Raising a lower bound a few Pauli strings at a time: one Al–H σ bond and one unpaired electron of F···H···AlH₂ with H1 0.97 Å from F and 2.25 Å from Al

The reacting complex F···H···AlH₂, with H1 0.97 Å from F and 2.25 Å from Al, in a straight line. Bond lengths in Å: Al–H5 1.55. We keep 3 electrons in 3 atom-centred combinations of ROHF/6-31G* orbitals of the doublet, and freeze the other 22. They are 1 = sp(Al→H5), 2 = s(H5), 3 = sp(Al).

Let a_p and b_p remove an up and a down electron from orbital p, and E_pq = a_p†a_q + b_p†b_q. Then H = Σ h_pq E_pq + ½ Σ (pq|rs) (E_pq E_rs − δ_qr E_ps) is defined by these rounded integrals, with h_pq = h_qp and (pq|rs) = (qp|rs) = (rs|pq). Any others are set to zero. That can drop small repulsion integrals, apart from their mean field, which we add to h. With that and the rounding, this H is only a model of the active space. Energies are in millihartree.
h11 = −875, h22 = −1124, h33 = −815, h12 = −290, h13 = −101, h23 = 45
(11|11) = 387, (11|22) = 365, (11|33) = 285, (22|22) = 785, (22|33) = 223, (33|33) = 393
(12|12) = 13, (13|13) = 21, (23|23) = 4
(11|12) = 22, (11|13) = 10, (11|23) = −7, (22|12) = 8, (22|13) = −3, (22|23) = −15, (33|12) = −5, (33|13) = 20, (33|23) = 5
(12|23) = −3, (13|23) = −4

Number the spin orbitals so that c_p = a_p and c_(p+3) = b_p. The Jordan–Wigner transformation gives each a qubit, with c_j = Z_1⋯Z_(j−1)(X_j + iY_j)/2, so that its occupation is (1 − Z_j)/2. Then H is this sum:
−1568.75 + 24.25 Z1 + 76 Z2 + 61.5 Z3 + 24.25 Z4 + 76 Z5 + 61.5 Z6 − 139 Y1Y2 − 139 X1X2 + 16.5 Y2Y3 + 16.5 X2X3 − 139 Y4Y5 − 139 X4X5 + 16.5 Y5Y6 + 16.5 X5X6 + 88 Z1Z2 + 66 Z1Z3 + 96.75 Z1Z4 + 91.25 Z1Z5 + 71.25 Z1Z6 + 54.75 Z2Z3 + 91.25 Z2Z4 + 196.25 Z2Z5 + 55.75 Z2Z6 + 71.25 Z3Z4 + 55.75 Z3Z5 + 98.25 Z3Z6 + 88 Z4Z5 + 66 Z4Z6 + 54.75 Z5Z6 − 43.75 Y1Z2Y3 − 43.75 X1Z2X3 − 43.75 Y4Z5Y6 − 43.75 X4Z5X6 + 1.75 Z1Y2Y3 + 1.75 Z1X2X3 − 5.5 Z1Y4Y5 − 5.5 Z1X4X5 + 1.75 Z1Y5Y6 + 1.75 Z1X5X6 + 0.25 Y1Y2Z3 − 5.5 Y1Y2Z4 − 2 Y1Y2Z5 + 1.25 Y1Y2Z6 + 0.25 X1X2Z3 − 5.5 X1X2Z4 − 2 X1X2Z5 + 1.25 X1X2Z6 − 2 Z2Y4Y5 − 2 Z2X4X5 + 3.75 Z2Y5Y6 + 3.75 Z2X5X6 + 1.75 Y2Y3Z4 + 3.75 Y2Y3Z5 − 1.25 Y2Y3Z6 + 1.75 X2X3Z4 + 3.75 X2X3Z5 − 1.25 X2X3Z6 + 1.25 Z3Y4Y5 + 1.25 Z3X4X5 − 1.25 Z3Y5Y6 − 1.25 Z3X5X6 + 1.75 Z4Y5Y6 + 1.75 Z4X5X6 + 0.25 Y4Y5Z6 + 0.25 X4X5Z6 − 2.5 Z1Y4Z5Y6 − 2.5 Z1X4Z5X6 + 3.25 Y1Y2Y4Y5 + 3.25 Y1Y2X4X5 − 0.75 Y1Y2Y5Y6 − 0.75 Y1Y2X5X6 − 2.5 Y1Z2Y3Z4 + 0.75 Y1Z2Y3Z5 − 5 Y1Z2Y3Z6 + 3.25 X1X2Y4Y5 + 3.25 X1X2X4X5 − 0.75 X1X2Y5Y6 − 0.75 X1X2X5X6 − 2.5 X1Z2X3Z4 + 0.75 X1Z2X3Z5 − 5 X1Z2X3Z6 + 0.75 Z2Y4Z5Y6 + 0.75 Z2X4Z5X6 − 0.75 Y2Y3Y4Y5 − 0.75 Y2Y3X4X5 + Y2Y3Y5Y6 + Y2Y3X5X6 − 0.75 X2X3Y4Y5 − 0.75 X2X3X4X5 + X2X3Y5Y6 + X2X3X5X6 − 5 Z3Y4Z5Y6 − 5 Z3X4Z5X6 − Y1Z2Y3Y5Y6 − Y1Z2Y3X5X6 − X1Z2X3Y5Y6 − X1Z2X3X5X6 − Y2Y3Y4Z5Y6 − Y2Y3X4Z5X6 − X2X3Y4Z5Y6 − X2X3X4Z5X6 + 5.25 Y1Z2Y3Y4Z5Y6 + 5.25 Y1Z2Y3X4Z5X6 + 5.25 X1Z2X3Y4Z5Y6 + 5.25 X1Z2X3X4Z5X6

E₀ is the lowest energy of this finite-basis H for N↑ = 2 up and N↓ = 1 down electrons. ⟨H⟩ is linear in the moments, the expectation values of Pauli strings. As H is real, we can take the state to be real. Then strings with an odd number of Y's have moment zero, and so do those that change N↑ by an odd number. Minimizing ⟨H⟩ over all values of the moments that meet a chosen set of necessary conditions is a semidefinite program, and gives a lower bound (the moment or sum-of-squares hierarchy, or bootstrap).

The conditions that we impose are:
- Box bounds: every moment is within ±1.
- The square O†O has ⟨O†O⟩ ≥ 0 for every real combination O of the operators in a chosen basis, so that their moment matrix ⟨A†B⟩ is positive semidefinite. The basis can hold 1 and any string that is quadratic in the fermions: a single Z, or X or Y on each of two qubits with Z's between them, times i if it has one Y. The matrix has two blocks: mixed, for those that change N↑ by one, and same-spin, for the others. A moment enters the program when it first appears in H or in a condition, so a larger basis can bring new unknowns. So we test a candidate on the known part of its matrix, leaving out the operators whose products with it are new moments.
- Sum rules: ⟨(2N↑ − 4)P⟩ = ⟨(2N↓ − 2)P⟩ = 0 for every operator P that the basis can hold, where 2N↑ = 3 − Z1 − Z2 − Z3 and 2N↓ = 3 − Z4 − Z5 − Z6.

This H is small enough to diagonalize, so we do that first. To make a trial state, we take the main kets of the exact lowest state, and optimize and round their amplitudes. This trial state, which we don't normalize, gives an upper bound. Its kets give the qubits in order, with Z = 1 on 0 and Z = −1 on 1.
ψ = 50|011100⟩ + 49|011010⟩ + 48|101010⟩ + 33|101100⟩ − 13|110100⟩ − 12|110010⟩ + 6|011001⟩ + 3|101001⟩
Its energy is U ≈ −2424.556. By the gap we mean U minus the lower bound, and by a gain or loss a rise or fall of the lower bound. We also use E₀ to judge our progress and decide when to stop.

We start with these operators in the basis:
Block same-spin: 1, Z1, iY1X2, Y1Y2, iY1Z2X3, Y1Z2Y3, X1X2, iX1Y2, X1Z2X3, iX1Z2Y3, Z2, iY2X3, Y2Y3, X2X3, iX2Y3, Z3
The bound is then −2844.

At each step we look for single operators or small groups that would rule out the current minimizer, and shortlist them, mainly by cheap estimates that use ψ. We try each candidate by solving again, and keep the one that raises the bound most per operator. Those that we show or work through are picked afterwards: the winner, and a sample that favours large gains and violations. Choices are made before rounding, and ties or very near ties are broken arbitrarily. Gains, losses and computed bounds follow from the rounded gaps, so a very small gain or loss shows as zero. Moments, matrix entries, weights and other diagnostics are each rounded from unrounded values, so they can disagree in the last digits, or show as zero when small. Numbers are computed in floating point unless they are called proved. Proved bounds are rounded outwards, and the windows between them come from the printed numbers. By the minimizer we mean the optimal moments, taken near their analytic centre if they aren't unique.

The dual solution is a certificate: it writes ⟨H⟩ as the bound plus nonnegative terms, such as weighted squares. A term's slack is its value in ψ, so the slacks add up to the gap and show where the bound, or ψ, falls short. In a tight certificate, an operator's square can therefore have a large weight only if the operator nearly annihilates ψ. A certificate's split into squares isn't unique, so squares that we quote in different places can come from different splits.

Step 1. The gap is 419. We try 23 candidates, and show 7.
Terms with most slack, taking at most one from each block: 107(1 + ⟨Z2Z5⟩) has 90; 20(1 − ⟨Y4Z5Y6⟩) has 18.
(a) The minimizer has ⟨X2X3Z5⟩ = −1 (0.03 in ψ; coefficient 3.75 in ⟨H⟩, counting every term with this moment), ⟨Y1Z2Y3Z5⟩ = −1 (0.01 in ψ; coefficient 0.75 in ⟨H⟩) and ⟨Y1Y2Z3⟩ = −0.91. For O = Y1Z2Y3 + X2X3 + Z5,
⟨O†O⟩ = 3 + 2⟨Y1Y2Z3⟩ + 2⟨Y1Z2Y3Z5⟩ + 2⟨X2X3Z5⟩ = 3.00 − 1.82 − 2.00 − 2.00 = −2.82, against 1.2 in ψ.
Adding Z5 would constrain ⟨Z2Z5⟩, ⟨Z3Z5⟩, ⟨Y1Z2Y3Z5⟩, ⟨X1Z2X3Z5⟩ and 4 more, whose box-bound terms have slack 90 + 11 + 3 + 3 + 9 = 116. It gains 125.
(b) The minimizer has ⟨Y1Y2Z6⟩ = −1 (0.92 in ψ; coefficient 1.25 in ⟨H⟩), ⟨Z6⟩ = 1 and ⟨Y1Y2⟩ = 0.91. For O = Y1Y2 + Z6 − 1,
⟨O†O⟩ = 3 + 2⟨Y1Y2Z6⟩ − 2⟨Y1Y2⟩ − 2⟨Z6⟩ = 3.00 − 2.00 − 1.82 − 2.00 = −2.82, against 1.0 in ψ.
Adding Z6 would constrain ⟨Z2Z6⟩, ⟨Y1Y2Z6⟩, ⟨X1X2Z6⟩, ⟨Z3Z6⟩ and 5 more, whose box-bound terms have slack 9 + 6 + 6 + 5 + 14 = 40. It gains 41.
Gains from other candidates: Y4Y5, X4X5 and Y5Y6 → 139; X4X5, Y5Y6 and X5X6 → 152; Z5, X5X6 and Z6 → 196; X5X6 → 11; X1Z2Z3Z4X5, Y2Z3Y4 and iY2Z3Z4X5 → 6.
We keep Z5. The new certificate has Z5 in the square of Z2 + 0.35 iY1X2 − 0.35 iX1Y2 + 0.32 Z5 + …, with weight 193.

In tables, O combines the new operators, and perhaps some already in the basis, so that its square has a negative average at the minimizer.

Step 2. The gap is 293.5. We try 23 candidates, and show 10.
The off-diagonal moments that lower the minimizer's energy most, relative to ψ, are ⟨Y4Z5Y6⟩ = 1 (0.09 in ψ; coefficient −43.75 in ⟨H⟩), ⟨X4Z5X6⟩ = 1 (0.09 in ψ; coefficient −43.75 in ⟨H⟩) and ⟨Y5Y6⟩ = −1 (0.10 in ψ; coefficient 16.5 in ⟨H⟩).
The minimizer has ⟨Y5Y6⟩ = −1 (0.10 in ψ; coefficient 16.5 in ⟨H⟩), ⟨Z2Y5Y6⟩ = −1 (−0.03 in ψ; coefficient 3.75 in ⟨H⟩), ⟨X1X2Y5Y6⟩ = 1 (0.10 in ψ; coefficient −0.75 in ⟨H⟩), ⟨Z2⟩ = −0.57 and ⟨X1X2⟩ = 0.76. For O = Y5Y6 − 0.7 X1X2 + 0.7 Z2 + 0.9,
⟨O†O⟩ = 2.79 − 1.4⟨X1X2Y5Y6⟩ + 1.4⟨Z2Y5Y6⟩ + 1.8⟨Y5Y6⟩ − 1.26⟨X1X2⟩ + 1.26⟨Z2⟩ = 2.79 − 1.40 − 1.40 − 1.80 − 0.96 − 0.72 = −3.49, against 1.3 in ψ.
Adding Y5Y6 would constrain ⟨Y5Y6⟩, ⟨Z3Y5Y6⟩, ⟨Z1Y5Y6⟩, ⟨Y2Y3Y5Y6⟩ and 6 more, whose box-bound terms have slack 9 + 4 + 1 + 1 + 5 = 20. It gains 17.8.
Other candidates:
add | O | ⟨O†O⟩ | in ψ | gain
Z4 | Z4 + 0.7 X1Z2X3 − 0.7 Z3 − 0.9 | −3.5 | 1.2 | 41.1
Z4, Y4Y5, Y5Y6 | Y5Y6 − 0.9 Y1Y2 − 0.9 Z3 + 0.8 Z4 − 0.8 Y4Y5 | −10 | 2.4 | 206.9
Y4Y5, X4X5, X5X6 | X4X5 + 0.9 Y1Y2 + 0.8 Y4Y5 − 0.8 X5X6 − 0.9 | −10 | 3.7 | 162.1
Y4Z5Y6, X4Z5X6, Y5Y6 | Y1Z2Y3 − Y5Y6 + 0.9 X4Z5X6 + 0.4 Y4Z5Y6 − 1 | −7.4 | 1.5 | 164.0
X4X5, Y5Y6, X5X6 | Y1Y2 + X4X5 − 0.9 X5X6 − 0.4 Y5Y6 − 1 | −7.8 | 2.0 | 159.1
iY5X6 | Z5 + 0.7 iY5X6 − 0.7 | −0.82 | 2.3 | 10.3
X5X6 | X5X6 − 0.7 X1X2 + 0.7 Z2 + 0.9 | −3.5 | 1.3 | 17.8
Z6 | Z6 + 0.9 Z5 − 0.7 Y1Z2Y3 + 0.7 Z3 | −3.5 | 1.0 | 41.1
iY3Z4Z5X6, Y3Z4Z5Y6, X3Z4Z5X6 | Y3Z4Z5Y6 + 0.9 iY3Z4Z5X6 − 0.9 X3Z4Z5X6 | −2.2 | 1.2 | 19.2
We keep Z4, Y4Y5 and Y5Y6. To see why Z4 and Z5 go together, note that Z4|011100⟩ = −Z5|011100⟩. So this ket of ψ is annihilated by Z4 + Z5. Its square averages to 0.021 in ψ, against 1.0 for Z4 alone. The new certificate has Z4 in the square of Z4 + 0.9 Y4Y5 + 0.9 Z5 − 0.77 + …, with weight 90.

Step 3. The gap is 86.6. We try 22 candidates, and show 9.
Terms with most slack: the square of Y4Y5 + 0.44 Z4 − 0.3 Y5Y6 − 1.06 + … with weight 128 has 15; 3.3(1 + ⟨Y1Y2X4X5⟩) has 6.
Off the diagonal, the energy is lowered most by ⟨Y4Z5Y6⟩ = 0.29 (0.09 in ψ; coefficient −43.75 in ⟨H⟩), ⟨X4Z5X6⟩ = 0.29 (0.09 in ψ; coefficient −43.75 in ⟨H⟩) and ⟨Y1Y2X4X5⟩ = −1 (0.93 in ψ; coefficient 3.25 in ⟨H⟩).
The minimizer has ⟨Y4Z5Y6⟩ = 0.29 (0.09 in ψ; coefficient −43.75 in ⟨H⟩), ⟨Z4Y5Y6⟩ = 0.00 (0.10 in ψ; coefficient 1.75 in ⟨H⟩), ⟨X4X5⟩ = 0.95 and ⟨Z4Z5⟩ = −1.00. For O = Z4 + 0.9 iX4Z5Y6 + 0.9 Z5 + 0.7 Y5Y6,
⟨O†O⟩ = 3.11 − 1.8⟨Y4Z5Y6⟩ + 1.8⟨Z4Z5⟩ + 1.4⟨Z4Y5Y6⟩ − 1.26⟨X4X5⟩ = 3.11 − 0.52 − 1.80 + 0.00 − 1.20 = −0.41, against 0.084 in ψ.
Adding iX4Z5Y6 would bring in 6 new moments. It gains 6.9.
Other candidates:
add | O | ⟨O†O⟩ | in ψ | gain
Y4Z5Y6 | Y4Z5Y6 + 0.7 Z2 + 0.6 Y1Z2Y3 + 0.6 X1Z2X3 | −2.0 | 1.9 | 24.1
Y4Z5Y6, X4Z5X6 | Y1Z2Y3 + Z2 + Y4Z5Y6 + X4Z5X6 | −4.9 | 3.1 | 45.6
X4X5 | Z3 + X4X5 + 0.6 Y1Y2 + 0.6 X1X2 | −3.1 | 1.6 | 19.5
X4Z5X6 | X4Z5X6 + 0.7 Z2 + 0.6 Y1Z2Y3 + 0.6 X1Z2X3 | −2.0 | 1.9 | 26.6
X5X6 | Y1Y2 + Z3 − X5X6 | −2.8 | 1.1 | 10.1
iX5Y6 | Y4Y5 − 0.3 Y5Y6 − 0.3 iX5Y6 − 0.9 | −0.089 | 0.17 | 6.6
Y1Z2Z3Y4, iY1Z2Z3Z4X5, iX2Z3Y4 | Y1Z2Z3Y4 + iY1Z2Z3Z4X5 + iX2Z3Y4 | −2.7 | 1.1 | 5.4
Y1Z2Z3Y4, iY1Z2Z3Z4X5, X2Z3Z4X5 | Y1Z2Z3Y4 + iY1Z2Z3Z4X5 − X2Z3Z4X5 | −2.7 | 1.1 | 5.4
We keep X4Z5X6. The new certificate has X4Z5X6 in the square of Y4Y5 + 0.98 Z4 + 0.2 X4Z5X6 − 1.08 + …, with weight 80, and its cross terms with X4Z5X6 supply −35 of the coefficient −43.75 of ⟨X4Z5X6⟩ in ⟨H⟩.

Step 4. The gap is 60.0. We try 22 candidates, and show 5.
Terms with most slack: the square of Z2 − 0.59 Y4Y5 − 0.51 Z4 + 0.77 + … with weight 137 has 7; 3.3(1 + ⟨Y1Y2X4X5⟩) has 6.
(a) The minimizer has ⟨Z3X5X6⟩ = 1 (−0.10 in ψ; coefficient −1.25 in ⟨H⟩), ⟨Z3⟩ = −0.92 and ⟨X5X6⟩ = 0.16. For O = iX3Z4Y5 + 0.8 iY3Z4Z5X6 + 0.7 Y3Z4Y5,
⟨O†O⟩ = 2.13 − 1.6⟨Z3X5X6⟩ + 1.4⟨Z3⟩ − 1.12⟨X5X6⟩ = 2.13 − 1.60 − 1.29 − 0.18 = −0.94, against 0.88 in ψ.
Adding Y3Z4Y5, iY3Z4Z5X6 and iX3Z4Y5 would constrain ⟨Z3X5X6⟩, whose box-bound term has slack 3. They gain 2.2.
(b) The minimizer has ⟨Y1Y2X4X5⟩ = −1 (0.93 in ψ; coefficient 3.25 in ⟨H⟩), ⟨Y1Y2Z3⟩ = −0.87 and ⟨Z3X4X5⟩ = −1. For O = Y1Y2 + Z3 + X4X5,
⟨O†O⟩ = 3 + 2⟨Y1Y2Z3⟩ + 2⟨Y1Y2X4X5⟩ + 2⟨Z3X4X5⟩ = 3.00 − 1.74 − 2.00 − 2.00 = −2.74, against 1.2 in ψ.
Adding X4X5 would bring in the new moments ⟨Y1Z2Y3X4X5⟩ and ⟨X1Z2X3X4X5⟩, and constrain ⟨Y1Y2X4X5⟩, ⟨X1X2X4X5⟩, ⟨Z1X4X5⟩, ⟨Y2Y3X4X5⟩ and 2 more, whose box-bound terms have slack 6 + 6 + 3 + 1 + 1 = 17. It gains 16.9.
Gains from other candidates: Y4Z5Y6 → 19.0; X5X6 → 9.7; Y1Z2Z3Y4, iY1Z2Z3Z4X5 and iX2Z3Y4 → 5.7.
We keep Y4Z5Y6.

Step 5. The gap is 41.0. We try 22 candidates, and show 9.
(a) The minimizer has ⟨Z3X5X6⟩ = 1 (−0.10 in ψ; coefficient −1.25 in ⟨H⟩), ⟨Y1Y2X5X6⟩ = 1 (0.10 in ψ; coefficient −0.75 in ⟨H⟩) and ⟨Y1Y2Z3⟩ = −0.87. For O = Y1Y2 + Z3 − X5X6,
⟨O†O⟩ = 3 + 2⟨Y1Y2Z3⟩ − 2⟨Y1Y2X5X6⟩ − 2⟨Z3X5X6⟩ = 3.00 − 1.74 − 2.00 − 2.00 = −2.74, against 1.1 in ψ.
Adding X5X6 would constrain ⟨Z3X5X6⟩, ⟨Z2X5X6⟩, ⟨Y2Y3X5X6⟩, ⟨X2X3X5X6⟩ and 4 more, whose box-bound terms have slack 3.3 + 1.9 + 1.0 + 1.0 + 3.3 = 10.5. It gains 10.1.
(b) The minimizer has ⟨Y1Y2X4X5⟩ = −1 (0.93 in ψ; coefficient 3.25 in ⟨H⟩) and ⟨Z3X4X5⟩ = −1. For O = Y1Y2 + Z3 + X4X5,
⟨O†O⟩ = 3 + 2⟨Y1Y2Z3⟩ + 2⟨Y1Y2X4X5⟩ + 2⟨Z3X4X5⟩ = 3.00 − 1.74 − 2.00 − 2.00 = −2.74, against 1.2 in ψ.
Adding X4X5 would bring in the new moments ⟨Y1Z2Y3X4X5⟩ and ⟨X1Z2X3X4X5⟩, and constrain ⟨Y1Y2X4X5⟩, ⟨X1X2X4X5⟩, ⟨Z1X4X5⟩, ⟨Y2Y3X4X5⟩ and 2 more, whose box-bound terms have slack 6.3 + 6.3 + 2.9 + 0.9 + 1.3 = 17.7. It gains 16.8.
Gains from other candidates: iY4Z5X6 → 0.5; iX5Y6 → 0.7; iX1Z2Z3Y4, X1Z2Z3Z4X5 and Y2Z3Y4 → 5.7; iX1Z2Z3Y4, X1Z2Z3Z4X5 and iY2Z3Z4X5 → 5.7; X1Z2Z3Z4X5, Y2Z3Y4 and iY2Z3Z4X5 → 5.7; Y3Z4Y5, iY3Z4Z5X6 and X3Z4Z5X6 → 2.1; iY3Z4Z5X6, X3X4 and iX3Z4Y5 → 2.4.
We keep X4X5. Note that X4X5|011010⟩ = |011100⟩. These kets have amplitudes 49 and 50 in ψ, so they cancel in X4X5 − 0.98. Its square averages to 0.062 in ψ, against 1.0 for X4X5 alone. The new certificate has X4X5 in the square of Z4 + 0.94 Y4Y5 + 0.89 X4X5 − 1.92 + …, with weight 38, and its cross terms with X4X5 supply −131 of the coefficient −139 of ⟨X4X5⟩ in ⟨H⟩.

Step 6. The gap is 24.21. We try 22 candidates, and show 8.
Off the diagonal, the energy is lowered most by ⟨Z2X5X6⟩ = −1 (−0.03 in ψ; coefficient 3.75 in ⟨H⟩), ⟨Y4Y5⟩ = 0.983 (0.969 in ψ; coefficient −139 in ⟨H⟩), ⟨X4X5⟩ = 0.983 (0.969 in ψ; coefficient −139 in ⟨H⟩) and ⟨Y4Z5Y6⟩ = 0.13 (0.09 in ψ; coefficient −43.75 in ⟨H⟩).
add | O | ⟨O†O⟩ | in ψ | gain
iY4X5 | Z5 + 0.9 iY4X5 + 0.4 Z2 | −0.10 | 0.10 | 10.75
iX4Y5 | Z5 − 0.9 iX4Y5 + 0.4 Z2 | −0.10 | 0.10 | 10.92
iY5X6 | Y5Y6 − 0.9 iY5X6 − 0.8 X1X2 − 0.5 Z3 | −0.39 | 0.12 | 1.51
X5X6 | X5X6 − 0.9 Z3 − 0.6 Y1Y2 − 0.6 X1X2 | −2.9 | 1.1 | 10.24
Y2Z3Z4Y5, X2Z3Z4Z5X6, iX2Z3Z4Z5Y6 | X2Z3Z4Z5X6 + 0.7 Y2Z3Z4Y5 + 0.7 iX2Z3Z4Z5Y6 | −0.79 | 0.55 | 1.59
Y3Z4Y5, iY3Z4Z5X6, iX3Z4Y5 | iX3Z4Y5 + 0.8 iY3Z4Z5X6 + 0.7 Y3Z4Y5 | −0.93 | 0.88 | 2.24
Y3Z4Y5, iX3Z4Y5, X3Z4Z5X6 | Y3Z4Y5 − 0.8 X3Z4Z5X6 + 0.7 iX3Z4Y5 | −0.93 | 0.88 | 2.24
iY3Z4Z5X6, iX3Z4Y5, iX3Z4Z5Y6 | iY3Z4Z5X6 + 0.7 iX3Z4Y5 + 0.7 iX3Z4Z5Y6 | −0.70 | 0.84 | 1.76
We keep iX4Y5. Note that iX4Y5|011010⟩ = Z5|011100⟩. These kets have amplitudes 49 and 50 in ψ, so they cancel in iX4Y5 − 0.98 Z5. Its square averages to 0.062 in ψ, against 1.0 for iX4Y5 alone. The new certificate has iX4Y5 in the square of iX4Y5 − 0.73 Z5 − 0.64 Y4Y5 + 0.28 Z4 + …, with weight 123, and its cross terms with iX4Y5 supply −68 of the coefficient −139 of ⟨Y4Y5⟩ in ⟨H⟩.

Step 7. The gap is 13.29. We try 22 candidates, and show 10.
Terms with most slack: 3.0(1 − ⟨Z3X5X6⟩) has 3.3; 2.0(1 + ⟨Z2X5X6⟩) has 1.9.
Off the diagonal, the energy is lowered most by ⟨Z2X5X6⟩ = −1 (−0.03 in ψ; coefficient 3.75 in ⟨H⟩), ⟨Y4Z5Y6⟩ = 0.13 (0.09 in ψ; coefficient −43.75 in ⟨H⟩), ⟨X4Z5X6⟩ = 0.13 (0.09 in ψ; coefficient −43.75 in ⟨H⟩) and ⟨Z3X5X6⟩ = 1 (−0.10 in ψ; coefficient −1.25 in ⟨H⟩).
add | O | ⟨O†O⟩ | in ψ | gain
iY5X6 | iY5X6 − Y5Y6 + 0.6 Z3 + 0.4 Y1Y2 + 0.4 X1X2 | −0.061 | 0.066 | 0.85
X5X6 | Y1Y2 + Z3 − X5X6 | −2.8 | 1.1 | 10.40
X1Z2Z3Z4Z5X6, iX1Z2Z3Z4Z5Y6, Y3Z4Y5 | X1Z2Z3Z4Z5X6 + 0.7 iX1Z2Z3Z4Z5Y6 + 0.7 Y3Z4Y5 | −0.79 | 0.57 | 0.79
Y2Z3Z4Y5, X2Z3Z4Z5X6, iX2Z3Z4Z5Y6 | X2Z3Z4Z5X6 + 0.7 Y2Z3Z4Y5 + 0.7 iX2Z3Z4Z5Y6 | −0.79 | 0.55 | 1.57
iY2Z3Z4Z5X6, Y2Z3Z4Z5Y6, iX2Z3Z4Y5 | iY2Z3Z4Z5X6 − 0.7 Y2Z3Z4Z5Y6 − 0.7 iX2Z3Z4Y5 | −0.79 | 0.55 | 1.57
Y3Z4Y5, iY3Z4Z5X6, iX3Z4Y5 | iX3Z4Y5 + 0.8 iY3Z4Z5X6 + 0.7 Y3Z4Y5 | −0.92 | 0.88 | 2.21
Y3Z4Y5, iY3Z4Z5X6, X3Z4Z5X6 | X3Z4Z5X6 − 0.8 Y3Z4Y5 − 0.7 iY3Z4Z5X6 | −0.92 | 0.88 | 2.21
Y3Z4Y5, Y3Z4Z5Y6, X3Z4Z5X6 | X3Z4Z5X6 − 0.7 Y3Z4Y5 − 0.7 Y3Z4Z5Y6 | −0.71 | 0.84 | 1.83
Y3Z4Y5, iX3Z4Y5, X3Z4Z5X6 | Y3Z4Y5 − 0.8 X3Z4Z5X6 + 0.7 iX3Z4Y5 | −0.92 | 0.88 | 2.21
iY3Z4Z5X6, iX3Z4Y5, iX3Z4Z5Y6 | iY3Z4Z5X6 + 0.7 iX3Z4Y5 + 0.7 iX3Z4Z5Y6 | −0.71 | 0.84 | 1.83
We keep X5X6.

If a square averages to −v at the minimizer, forcing it up to zero should raise the bound by about kv²/2, where k is its stiffness. A new operator often gains more than that, since it allows other squares too. One extra solve gives the stiffness of every square: 1/k = gᵀ(∇²Φ)⁻¹g, where g is the gradient of that average with respect to the independent moments, and Φ = −μ Σ log det is the interior-point solver's barrier, summed over the blocks and scalar inequalities, at the central path's point with μ = gap/200. These estimates can be a poor guide, so we leave them out at steps where box bounds account for much of the gap, and out of a step's table, or its set of worked examples, if that has an estimate far above the gap.

Step 8. The gap is 2.892. We try 6 candidates, and show 5.
Terms with most slack: the square of Z2 + 0.58 Z1 + 0.17 Y1Z2Y3 + 0.34 + … with weight 163 has 2.1.
The minimizer has ⟨Y1Y2X5X6⟩ = 0.165 (0.10 in ψ; coefficient −0.75 in ⟨H⟩), ⟨Z3X5X6⟩ = −0.072 (−0.101 in ψ; coefficient −1.25 in ⟨H⟩), ⟨Z6⟩ = 0.978 and ⟨Y1Y2Z3⟩ = −0.921. For O = X5X6 + iX5Y6 − 0.6 Y1Y2 − 0.5 Z3,
⟨O†O⟩ = 2.61 − 2⟨Z6⟩ − 1.2⟨Y1Y2X5X6⟩ − ⟨Z3X5X6⟩ + 0.6⟨Y1Y2Z3⟩ = 2.610 − 1.956 − 0.198 + 0.072 − 0.553 = −0.025, against 0.054 in ψ.
Adding iX5Y6 would bring in 6 new moments, and give the enlarged matrix the lowest eigenvalue −0.075, whose eigenvector's square has stiffness 240, which suggests a gain of 0.68. It gains 0.771.
Gains from other candidates: iY4Z5X6 → 0.629; iY4Z5X6, iX4Z5Y6 and iX5Y6 → 1.537; iX4Z5Y6 → 0.608; iY5X6 → 0.741.
We keep iX5Y6. Note that iX5Y6|011100⟩ = −X5X6|011100⟩. So this ket of ψ is annihilated by iX5Y6 + X5X6. Its square averages to 0.021 in ψ, against 1.0 for iX5Y6 alone. The new certificate has iX5Y6 in the square of Z2 + 0.88 iX5Y6 + 0.84 Z1 + 0.8 X5X6 − 0.4 Y4Y5 + …, with weight 12, and its cross terms with iX5Y6 supply −8.1 of the coefficient −43.75 of ⟨Y4Z5Y6⟩ in ⟨H⟩.

Step 9. The gap is 2.121. We try 12 candidates, and show 10.
Off the diagonal, the energy is lowered most by ⟨Y4Z5Y6⟩ = 0.122 (0.092 in ψ; coefficient −43.75 in ⟨H⟩), ⟨X4Z5X6⟩ = 0.122 (0.092 in ψ; coefficient −43.75 in ⟨H⟩) and ⟨Y1Y2X4X5⟩ = 0.83 (0.93 in ψ; coefficient 3.25 in ⟨H⟩).
add | lowest eigenvector of the enlarged matrix | eigenvalue −v | eigenvector's square in ψ | k | kv²/2 | gain
iY4X5 | 0.6 iY4X5 + 0.4 Z3 + 0.2 Y1Y2 − 0.2 + … | −0.014 | 0.030 | 2300 | 0.23 | 0.538
iY4Z5X6 | 0.5 iY4Z5X6 − 0.4 Y4Z5Y6 − 0.3 Z3 + 0.4 + … | −0.011 | 0.027 | 710 | 0.043 | 0.069
iX4Z5Y6 | 0.6 iX4Z5Y6 + 0.4 X4Z5X6 − 0.3 Z3 − 0.3 Y1Y2 + … | −0.11 | 0.025 | 48 | 0.29 | 0.720
iY5X6 | 0.6 iY5X6 − 0.3 Y5Y6 + 0.3 Z3 − 0.3 X4Z5X6 + … | −0.11 | 0.027 | 50 | 0.30 | 0.675
Y1Z2Z3Y4, X2Z3Z4Z5X6, iX2Z3Z4Z5Y6 | 0.7 X2Z3Z4Z5X6 + 0.7 iX2Z3Z4Z5Y6 + 0.2 Y1Z2Z3Y4 | −0.0083 | 0.018 | 530 | 0.018 | 0.021
iY1Z2Z3Z4Z5X6, Y1Z2Z3Z4Z5Y6, iX2Z3Y4 | 0.7 iY1Z2Z3Z4Z5X6 − 0.7 Y1Z2Z3Z4Z5Y6 − 0.2 iX2Z3Y4 | −0.0083 | 0.018 | 530 | 0.018 | 0.021
iX1Z2Z3Y4, iY2Z3Z4Z5X6, Y2Z3Z4Z5Y6 | 0.7 iY2Z3Z4Z5X6 − 0.7 Y2Z3Z4Z5Y6 − 0.2 iX1Z2Z3Y4 | −0.0083 | 0.018 | 530 | 0.018 | 0.021
X1Z2Z3Z4X5, iY2Z3Z4Z5X6, Y2Z3Z4Z5Y6 | 0.7 Y2Z3Z4Z5Y6 − 0.7 iY2Z3Z4Z5X6 + 0.2 X1Z2Z3Z4X5 | −0.0078 | 0.013 | 430 | 0.013 | 0.015
X1Z2Z3Z4Z5X6, iX1Z2Z3Z4Z5Y6, Y2Z3Y4 | 0.7 X1Z2Z3Z4Z5X6 + 0.7 iX1Z2Z3Z4Z5Y6 + 0.2 Y2Z3Y4 | −0.0083 | 0.018 | 530 | 0.018 | 0.021
X1Z2Z3Z4Z5X6, iX1Z2Z3Z4Z5Y6, iY2Z3Z4X5 | 0.7 iX1Z2Z3Z4Z5Y6 + 0.7 X1Z2Z3Z4Z5X6 − 0.2 iY2Z3Z4X5 | −0.0078 | 0.013 | 430 | 0.013 | 0.015
We keep iX4Z5Y6. Note that iX4Z5Y6|011100⟩ = −X4Z5X6|011100⟩. So this ket of ψ is annihilated by iX4Z5Y6 + X4Z5X6. Its square averages to 0.021 in ψ, against 1.0 for iX4Z5Y6 alone. The new certificate has iX4Z5Y6 in the square of iX4Y5 + 0.92 Z4 + 0.84 iX4Z5Y6 + 0.7 X4Z5X6 + …, with weight 15, and its cross terms with iX4Z5Y6 supply −24 of the coefficient −43.75 of ⟨Y4Z5Y6⟩ in ⟨H⟩.

Step 10. The gap is 1.401. We try 3 candidates.
Terms with most slack: the square of Z5 + 0.79 Z2 + 0.5 Z1 + 0.76 + … with weight 42 has 1.00.
Off the diagonal, the energy is lowered most by ⟨Y4Z5Y6⟩ = 0.107 (0.092 in ψ; coefficient −43.75 in ⟨H⟩), ⟨X4Z5X6⟩ = 0.107 (0.092 in ψ; coefficient −43.75 in ⟨H⟩), ⟨Y1Y2X4X5⟩ = 0.84 (0.93 in ψ; coefficient 3.25 in ⟨H⟩) and ⟨X1X2X4X5⟩ = 0.84 (0.93 in ψ; coefficient 3.25 in ⟨H⟩).
Gains from some candidates: iY4X5 → 0.013; iY4Z5X6 → 0.046; iY5X6 → 0.018.
A larger group can help where its members can't. So when progress is slow, we may also add many of a block's operators at once, and repeatedly drop those that the certificate needs least. Of the groups along the way that are small enough for one step (never over 14) and keep over 15% of the gain that the pruning starts with, we take the one that gains most per operator. Blocks that lack fewer than four operators are left out. A dash means that the operators added gain too little to be worth pruning, or that pruning left no such group.
block | missing operators | gain from all | group left by pruning | its gain | per operator
same-spin | 4 | 0.063 | – | – | –
mixed | 36 | 1.184 | X1Z2Z3X4, iY2Z3X4, Y2Z3Z4Y5, iY2Z3Z4Z5X6, Y2Z3Z4Z5Y6, X2Z3Z4Z5X6, iX2Z3Z4Z5Y6, Y3Y4, Y3Z4Y5, iX3Y4, iX3Z4Y5 | 0.929 | 0.084
We keep X1Z2Z3X4, iY2Z3X4, Y2Z3Z4Y5, iY2Z3Z4Z5X6, Y2Z3Z4Z5Y6, X2Z3Z4Z5X6, iX2Z3Z4Z5Y6, Y3Y4, Y3Z4Y5, iX3Y4 and iX3Z4Y5.

Step 11. The gap is 0.472. We try 29 candidates, and show 9.
add | eigenvector | −v | in ψ | k | kv²/2 | gain
iY4Z5X6 | 0.5 iX1Y2 − 0.5 iY4Z5X6 + 0.5 Y4Z5Y6 + 0.3 Z1 + … | −0.010 | 0.0012 | 900 | 0.045 | 0.095
iY5X6 | 0.7 Y5Y6 − 0.6 iY5X6 − 0.2 Y1Y2 + 0.2 + … | −0.0071 | 0.0024 | 780 | 0.020 | 0.040
Y1Z2Z3Y4 | 0.5 iY2Z3X4 − 0.4 Y3Z4Y5 − 0.4 X1Z2Z3X4 + 0.2 Y1Z2Z3Y4 + … | −0.0077 | 0.0020 | 3200 | 0.095 | 0.157
Y1Z2Z3Z4Y5 | 0.5 iY2Z3X4 + 0.4 Y2Z3Z4Y5 − 0.4 iX3Z4Y5 − 0.1 Y1Z2Z3Z4Y5 + … | −0.00074 | 0.00083 | 27000 | 0.007 | 0.014
iX1Z2Z3Y4 | 0.4 Y3Y4 + 0.4 iX3Y4 + 0.3 Y3Z4Y5 + 0.1 iX1Z2Z3Y4 + … | −0.0041 | 0.0013 | 4100 | 0.034 | 0.085
iX1Z2Z3Z4Y5, iY2Z3Z4X5, X3X4 | 0.4 iX1Z2Z3Z4Y5 − 0.4 X1Z2Z3X4 − 0.4 Y3Y4 − 0.4 iX3Y4 + … | −0.0078 | 0.00081 | 4900 | 0.15 | 0.181
iX1Z2Z3Z4Y5, iX2Z3Y4 | 0.5 iX1Z2Z3Z4Y5 − 0.5 X1Z2Z3X4 + 0.5 Y2Z3Z4Y5 + 0.4 iY2Z3X4 + … | −0.016 | 0.0015 | 1300 | 0.17 | 0.211
iX2Z3Y4 | 0.5 iY2Z3X4 − 0.4 Y3Z4Y5 − 0.4 X1Z2Z3X4 − 0.1 iX2Z3Y4 + … | −0.0074 | 0.0020 | 3100 | 0.085 | 0.149
X3X4 | 0.6 iY2Z3X4 + 0.4 Y2Z3Z4Y5 − 0.4 Y3Y4 + 0.1 X3X4 + … | −0.00052 | 0.0015 | 89000 | 0.012 | 0.022
We keep Y1Z2Z3Y4. The new certificate has Y1Z2Z3Y4 in the square of iY2Z3X4 + 0.73 Y2Z3Z4Y5 − 0.37 X1Z2Z3X4 + 0.12 Y1Z2Z3Y4 + …, with weight 37.

With 23 operators added, the bound is −2424.871 and the gap is 0.315. We stop here, because little is left to gain in this way.

Gains from completing one block: same-spin → 0.068; mixed → 0.098.
Putting every allowed operator into the basis would leave a gap of 0.217.

The sum-of-squares certificate for the conditions that we chose, rounded to rational numbers and verified in exact arithmetic, proves E₀ ≥ −2424.871. These are some of its main squares:
weight | operator | slack
121 | iY1X2 + 0.61 Y1Y2 + 0.57 Z2 − 0.42 Z1 + … | 0.064
107 | iX4Y5 − 0.85 Z5 − 0.41 Z2 − 0.38 Y4Y5 + … | 0.031
59 | Z1 + 0.87 Z2 + 0.33 Z5 + 0.32 iX2Y3 + … | 0.083
37 | iY2Z3X4 + 0.73 Y2Z3Z4Y5 − 0.37 X1Z2Z3X4 − 0.32 Y3Z4Y5 + … | 0.050
18 | X2Z3Z4Z5X6 + 0.99 iX2Z3Z4Z5Y6 − 0.94 iY2Z3Z4Z5X6 + 0.93 Y2Z3Z4Z5Y6 + … | 0.002

With the trial state, we have proved −2424.871 ≤ E₀ ≤ −2424.555, a window of 0.316. Our earlier diagonalization gave E₀ ≈ −2424.773, so the lower bound is off by 0.098 and the upper by 0.218.